Stretching zero-point energy of HBF⁺

Consider the 2 bonds of HBF⁺, leaving out all other motion: 1 is B–F (1.214 Å, a = 2.16 Å⁻¹); 2 is B–H (1.176 Å, a = 1.66 Å⁻¹). With Δrᵢ a bond's extension and aᵢ its Morse parameter, let xᵢ = aᵢΔrᵢ ∈ ℝ, pᵢ = −i∂/∂xᵢ and yᵢ = 1 − exp(−xᵢ). Wilson's kinetic matrix and B3LYP/def2-TZVPP force constants, rounded and without couplings under 0.4%, give symmetric matrices g and f. In cm⁻¹, H = p·gp + y·fy, with

p·gp = 11.3p₁² + 50.3p₂² − 11p₁p₂,
y·fy = 65000y₁² + 38900y₂² − 1300y₁y₂.

Bound its lowest eigenvalue E. All claims are about this model, not about experiment.

Bounds, including any figure marked "at least" or "at most", are rounded outwards (lower ones down, upper ones up); within lower bounds, ε and d·η/2 are rounded up, and the bonds' energies down, while the full N is shrunk slightly. The percentages below come from the printed numbers.

Uncoupled, each bond would be a Morse oscillator with energy √(gᵢᵢfᵢᵢ) − gᵢᵢ/4, in all 854.205 + 1386.235 = 2240.440. Since |2gᵢⱼpᵢpⱼ| ≤ ε(gᵢᵢpᵢ² + gⱼⱼpⱼ²) for ε = |gᵢⱼ|/√(gᵢᵢgⱼⱼ), and likewise for f, paying for the cross terms leaves the shares (0.769, 0.769) of the gᵢᵢ and (0.987, 0.987) of the fᵢᵢ. So E ≥ 744.47 + 1208.98 = 1953.45, and with one quantum in bond 1 the next level is at least 3429.38.

Completing a square with any vector field F(x) gives p·gp ≥ div F − F·g⁻¹F. Take F = N(y − η) for a matrix N with diagonal d, so that div F = Σdᵢ(1 − yᵢ), and put η = f⁻¹d/2. What remains is a quadratic form, and

E ≥ tr N − d·η/2 whenever f − Nᵀg⁻¹N ⪰ 0.

For N = diag(718.1, 1255.6) that matrix has the pivots 16800, 2.81, and E ≥ 1973.7 − 12.24. The choice N = √(gf) makes the matrix vanish. Its trace is half the sum of the harmonic frequencies 1638.4, 2847.6, which before their rounding is at least 2243.010. It has d = (849.07, 1393.94) and η = (0.00671, 0.0180), whose unrounded values give d·η/2 ≤ 15.416. A rounded version that passes the test exactly is N = [849.06, −98.66; −173.96, 1393.94], which gives 2227.585.

From above, take the product of exp(−bᵢ(1 − mᵢ)xᵢ + bᵢyᵢ), with b = (75.84, 27.81) and means ⟨y⟩ = m = (0.00677, 0.0181). Its energy is 1112.36 (kinetic) + 1112.36 (variances) + 15.56 (m·fm). Ritz's method multiplies it by polynomials in y. Each distance below is to the best opposite bound, 2227.64589 or 2227.64634, relative to the anharmonic correction 15.416.

method | bound | distance | time
N diagonal | ≥ 1961.46 | 1730% | 20 ms
N full (4 entries) | ≥ 2227.594 | 0.34% | <1 ms
degree 0 (1 function) | ≤ 2240.3 | 82% | 10 ms
degree 2 (6 functions) | ≤ 2227.85 | 1.3% | 10 ms
degree 4 (15 functions) | ≤ 2227.6501 | 0.027% | 10 ms
degree 6 (28 functions) | ≤ 2227.64634 | 0.0029% | 10 ms

Temple's inequality, with the variance 0.5251 at degree 6 and the next level's bound 3429.38, gives E ≥ 2227.64589. That beats the full N. So 2227.64589 ≤ E ≤ 2227.64634 for HBF⁺, and the uncoupled value is too high by at least 12.

Relative to the diagonal, bonds 1 and 2 are coupled by −0.231 in g and −0.013 in f, and their y's have correlation −0.107 in the Ritz state. Ignoring it costs at most 270 from below (N diagonal) and at most 13 from above (a product).

For other masses, recalculate the full N, and the Ritz value at degree 6 with b and m adapted to the new g. A deuteron on bond 2 makes g₂₂ = 27.27 and 1855.614 ≤ E ≤ 1855.692.

Gaps and ratios use the printed bounds unless stated. Intermediate decimals and uncertified values are each rounded from full precision. The final lower bound is from Temple's inequality. The rounded N that is printed proves less.